Bose–Bose mixture on the triangular bilayer at filling 1/2 + 1/2

Each site of the infinite triangular bilayer (one layer directly above the other) holds any number of bosons a and b, with n = n_a + n_b. A site has 6 in-plane bonds and 1 interlayer bond.
H = −Σ_in-plane K_ij − ½ Σ_interlayer K_ij + Σ u_i, with K_ij = a_i†a_j + b_i†b_j + h.c. and u = 6n_a(n_a − 1) + 12n_b(n_b − 1) + 6n_a n_b.
Bound e, the lowest energy per site at mean density ⟨n_a⟩ = 1/2 and ⟨n_b⟩ = 1/2.

Bounds and percentage ranges are rounded outwards (lower ends down, upper ends up). Gaps and other percentages come from the printed numbers.

Anderson's bound writes H as a sum of overlapping cluster Hamiltonians h, each at least its lowest level. Single bonds need no chemical potential here. Each h conserves N = Σ n, so small N can be diagonalized (levels at or near the minimum are rounded down, to certified floors). For the tail of large N, h is bounded by a sum of one-site floors, since ±K_ij ≤ n_i + n_j, and minimizing over the composition gives u ≥ (21/4)n² − 6n_a − 12n_b. Of the coefficients of n_a and n_b, the lower is used for n.
An in-plane bond has h = −K₁₂ + (2/13)(u₁ + u₂). On |a, b⟩, |ab, 0⟩ (symmetrized) it is [0, −2; −2, 12/13]. For N = 0…6 the lowest levels, with their (N_a, N_b), are 0, −1 (1, 0), −1.5911 (1, 1), −1.406 (2, 1), −0.331 (2, 2), 1.226 (3, 2), 3.666 (4, 2). For whole n the floor is (21/26)n² − (37/13)n ≥ 3n − 136/13 on each end, so h ≥ 3N − 272/13, which is at least 0.0769 from N = 7 on.
An interlayer bond has 1/2 times the h of an in-plane bond.
So e ≥ 3 × (−1.5911) + 1/2 × (−0.7956) ≥ −5.172.

Trial states bound e from above. The best Gutzwiller product of one-site states that was found has probabilities P(0), P(1), … ≈ 0.229, 0.559, 0.196, 0.016, <0.001, … with |⟨a⟩| = 0.66 and |⟨b⟩| = 0.61. From its unrounded amplitudes, on-site energy 2.0671 and hopping −5.2378 give e ≤ −3.170. Products of clusters of 2 sites, holding 1/6 of the in-plane bonds, give −3.185. Those of 3 sites, holding 1/3 of the in-plane bonds, give −3.204.

In the table, a cluster's bonds first have equal weights within a class, each with its share of its ends. Then each u, n_a, n_b and bond gets its own weight. The chemical potential is optimized for every entry. Sectors up to the listed N (lower for a row's smaller clusters) are certified one by one, on symmetric states, which hold the lowest level by Perron–Frobenius. Gaps from the reweighted bounds to −3.204 are relative to T = 5.25, the size of the hopping energy in the cluster product.
clusters | sites | N ≤ | states in the largest sector | e ≥ (equal) | e ≥ (reweighted) | gap | seconds
bonds | 2, 2 | 18 | 50 | −5.171 | −5.171 | 37% | 2
pairs of adjacent bonds of one class + interlayer bonds | 3, 2 | 11 | 300 | −4.344 | −4.314 | 21% | 1
triangles + interlayer bonds | 3, 2 | 11 | 104 | −4.295 | −4.276 | 20% | 0.9
two triangles on one bond + interlayer bonds | 4, 2 | 14 | 3800 | −4.148 | −4.108 | 17% | 10

Once averaged over the lattice's symmetries, a state has the same ⟨n⟩, ⟨u⟩ and ⟨K⟩ throughout each class, and reweighting exploits that. The optimum of the equally weighted two triangles on one bond + interlayer bonds has these uncertified averages:
part | averages | its best share of the class's u or K
α: 2 sites of degree 2 | ⟨n⟩ = 1.00, ⟨u⟩ = 1.62 | 0.28
β: 2 sites of degree 3 | ⟨n⟩ = 1.00, ⟨u⟩ = 1.75 | 0.72
4 in-plane bonds α–β | ⟨K⟩ = 1.78 | 0.67
1 in-plane bond β–β | ⟨K⟩ = 1.75 | 0.33
γ: 2 sites of degree 1 | ⟨n⟩ = 1.00, ⟨u⟩ = 1.16 | <0.01
1 interlayer bond γ–γ | ⟨K⟩ = 1.95 | 1.00
After reweighting, ⟨u⟩ = 1.49 to 1.64 on sites, ⟨K⟩ = 1.75 on in-plane bonds and ⟨K⟩ = 2.00 on interlayer bonds. Leaving the weights of n, of u or of the bonds unoptimized gives −4.124, −4.146 or −4.119. With all weights free, also making equivalent sites agree on every P(n) up to n = 4 gives −4.096. Thus −4.096 ≤ e ≤ −3.204, and the Gutzwiller bound is too high by 0.64% to 18% of T.

With the hopping scaled by s, using reweighted triangles + interlayer bonds:
s | e ≥ | Gutzwiller e ≤
1/4 | −0.435 | −0.033
1/2 | −1.522 | −0.797
3/4 | −2.852 | −1.911
5/4 | −5.754 | −4.517
3/2 | −7.267 (limited by the tail) | −5.922
2 | −10.356 | −8.844
As e is concave in s, the true hopping energy at s = 1 is at least (−10.356 + 3.204)/1 = −7.152 and at most (−3.204 + 0.435)/0.75 = −3.692.